Moment hierarchy for the spin-1/2 anisotropic XY model on a four-coordinated hexagonal net, J = (1, 0.3, 0.4), η = 0.5

Spins 1/2 with Pauli matrices X, Y, Z sit on an infinite four-coordinated hexagonal net. Its 3D cell has twelve sites (A1 to A12), and A7(1,1,0) is A7 shifted by (1,1,0) cells. Each cell's 24 bonds form three symmetry classes:
class 1, J₁ = 1: A1–A2, A3–A7(1,1,0), A4–A6(−1,0,0), A5–A8, A9–A11, A10–A12 (making dimers)
class 2, J₂ = 0.3: A1–A3, A1–A3(−1,0,0), A2–A6, A2–A6(−1,−1,0), A4–A5, A4–A5(0,1,0), A7–A9, A7–A9(0,−1,0), A8–A10(0,0,1), A8–A10(1,0,1), A11–A12(1,0,0), A11–A12(0,−1,0) (making chains)
class 3, J₃ = 0.4: A1–A4, A2–A7, A3–A11, A5–A12(0,−1,1), A6–A8, A9–A10 (making dimers)
H = Σ J (XᵢXⱼ + η YᵢYⱼ) counts each bond once, with η = 0.5. Bound the ground-state energy per site, e.

Bounds and proved ranges are rounded outwards (lower ends down, upper ends up). Gaps and percentages come from the printed numbers.

Let x₁, x₂, x₃ be the means of ⟨XX⟩ over each class and y₁, y₂, y₃ those of ⟨YY⟩ over each class. Then e = 0.5 x₁ + 0.3 x₂ + 0.2 x₃ + 0.25 y₁ + 0.15 y₂ + 0.1 y₃. One bond splits into blocks with ZZ = −1 and 1, with levels −1.5, 1.5, −0.5, 0.5 in class 1; −0.45, 0.45, −0.15, 0.15 in class 2; −0.6, 0.6, −0.2, 0.2 in class 3. Term by term, e ≥ −(1/2) × 1.5 − 0.45 − (1/2) × 0.6 = −1.5000.

Any state bounds e from above. These repeat a unit along the given cell vectors, perhaps with commuting or disjoint gates on top, so that interval arithmetic can evaluate them on the infinite lattice.
optimized unit | repeated by | e ≤
twelve unentangled spins | (1,0,0) (0,1,0) (0,0,1) | −1 + 10⁻⁶
twelve spins with 24 commuting gates exp(−iθSᶻSᶻ), one a bond, in local axes | (1,0,0) (0,1,0) (0,0,1) | −1.0371
one 16-site and one 8-site cluster | (1,2,0) (1,1,−1) (1,0,0) | −1.0341
one 16-site and one 8-site cluster joined by three 4-site and four 3-site gates | (1,2,0) (1,1,−1) (1,0,0) | −1.0367

The matrix ⟨P†Q⟩ over any list of operators is positive semidefinite in every state. A ground state averaged over symmetries keeps its energy, so entries can be equated under translations and 12 point operations, and many vanish or coincide by spin symmetries and time reversal. Optimizing over the remaining entries, or moments, is a semidefinite program, whose dual certificate is verified in interval arithmetic. The list is centred on A1, with 1 included, and reach is the sum of an operator's sites' distances from the centre, in bonds. For example, with A1, A2, A3, A4 as sites 0 to 3, the matrix's real part includes
P \ Q | X₀ | X₁ | X₂ | iZ₀Y₂ | iZ₀Y₃
X₀ | 1 | x₁ | x₂ | y₂ | y₃
X₁ | x₁ | 1 | ⟨X₁X₂⟩ | 0 | 0
X₂ | x₂ | ⟨X₁X₂⟩ | 1 | −⟨Z₀Z₂⟩ | 0
iZ₀Y₂ | y₂ | 0 | −⟨Z₀Z₂⟩ | 1 | ⟨Y₂Y₃⟩
iZ₀Y₃ | y₃ | 0 | 0 | ⟨Y₂Y₃⟩ | 1

rung | operators added (how many) | moments | e ≥ | relative gap to −1.0371 | seconds
1 | X, Y, Z to reach 1 (15); H's own bond strings to reach 1 (8) | 27 | −1.1181 | 7.8% | <0.1
2 | X, Y, Z to reach 3 (135); H's own bond strings to reach 3 (32) | 828 | −1.1181 | 7.8% | 0.3
3 | other Pauli strings on bonds to reach 1 (28) | 900 | −1.0456 | 0.82% | 0.4
4 | X, Y, Z to reach 5 (591); other Pauli strings on bonds to reach 3 (112) | 3906 | −1.0421 | 0.48% | 25

Starting from rung 3's −1.0456, each group of operators is either dropped or extended by one shell, and the extensions' gains were used to choose rung 4:
operators | e ≥ if dropped | next reach (how many) | moments | e ≥ if extended
X, Y, Z | −1.0796 | 4 (309) | 1620 | −1.0433
H's own bond strings | −1.0456 | 5 (104) | 2282 | −1.0456
other Pauli strings on bonds | −1.1181 | 3 (112) | 2007 | −1.0434
products of spins two steps apart | absent | 2 (162) | 2862 | −1.0432
Dropping other Pauli strings on bonds costs most, 0.0725 or 853% of that rung's gap.

Rung 4 raises the −1.5000 found by hand to −1.0421, with a separate certificate that isn't printed. So −1.0421 ≤ e ≤ −1.0371, which is 0.0371 to 0.0421 below the unentangled state's −1. Minimizing and maximizing a mean under rung 3 and e ≤ −1.0371 bounds it too.
symmetry-averaged mean | rung 4, uncertified | best trial state | proved range
x₁ | −0.989 | −0.993 | ≤ −0.949
x₂ | −0.921 | −0.934 | −0.974 to −0.819
x₃ | −0.927 | −0.936 | not run
y₁ | −0.273 | −0.246 | not run
y₂ | −0.060 | −0.041 | not run
y₃ | −0.084 | −0.058 | −0.213 to 0.031
XX on A1–A6 (2 steps) | 0.917 | not run | 0.811 to 0.973
XX on A1–A7 (2 steps) | 0.920 | not run | 0.815 to 0.974
XX on A1–A9 (3 steps) | −0.913 | not run | −0.974 to −0.789
XX on A1–A2(0,1,0) (3 steps) | −0.912 | not run | not run
XX on A1–A1(0,1,0) (4 steps) | 0.911 | not run | not run

At other values of η, rung 3 and a state with commuting gates, its repeating unit and angles chosen afresh for each row, give these bounds, beside some of the rung's uncertified means:
η | e ≥ | e ≤ | relative gap | y₁ | y₂ | y₃ | XX on A1–A6
−0.1 | −1.0018 | −1.0015 | 0.030% | 0.06 | 0.01 | 0.02 | 1.00
0.1 | −1.0018 | −1.0015 | 0.030% | −0.06 | −0.01 | −0.02 | 1.00
0.3 | −1.0162 | −1.0135 | 0.27% | −0.17 | −0.04 | −0.05 | 0.97
0.7 | −1.0922 | −1.0720 | 1.9% | −0.43 | −0.13 | −0.16 | 0.81
0.9 | −1.1637 | −1.1172 | 4.2% | −0.62 | −0.27 | −0.31 | 0.61
1.3 | −1.4474 | −1.4124 | 2.5% | −0.95 | −0.77 | −0.78 | 0.12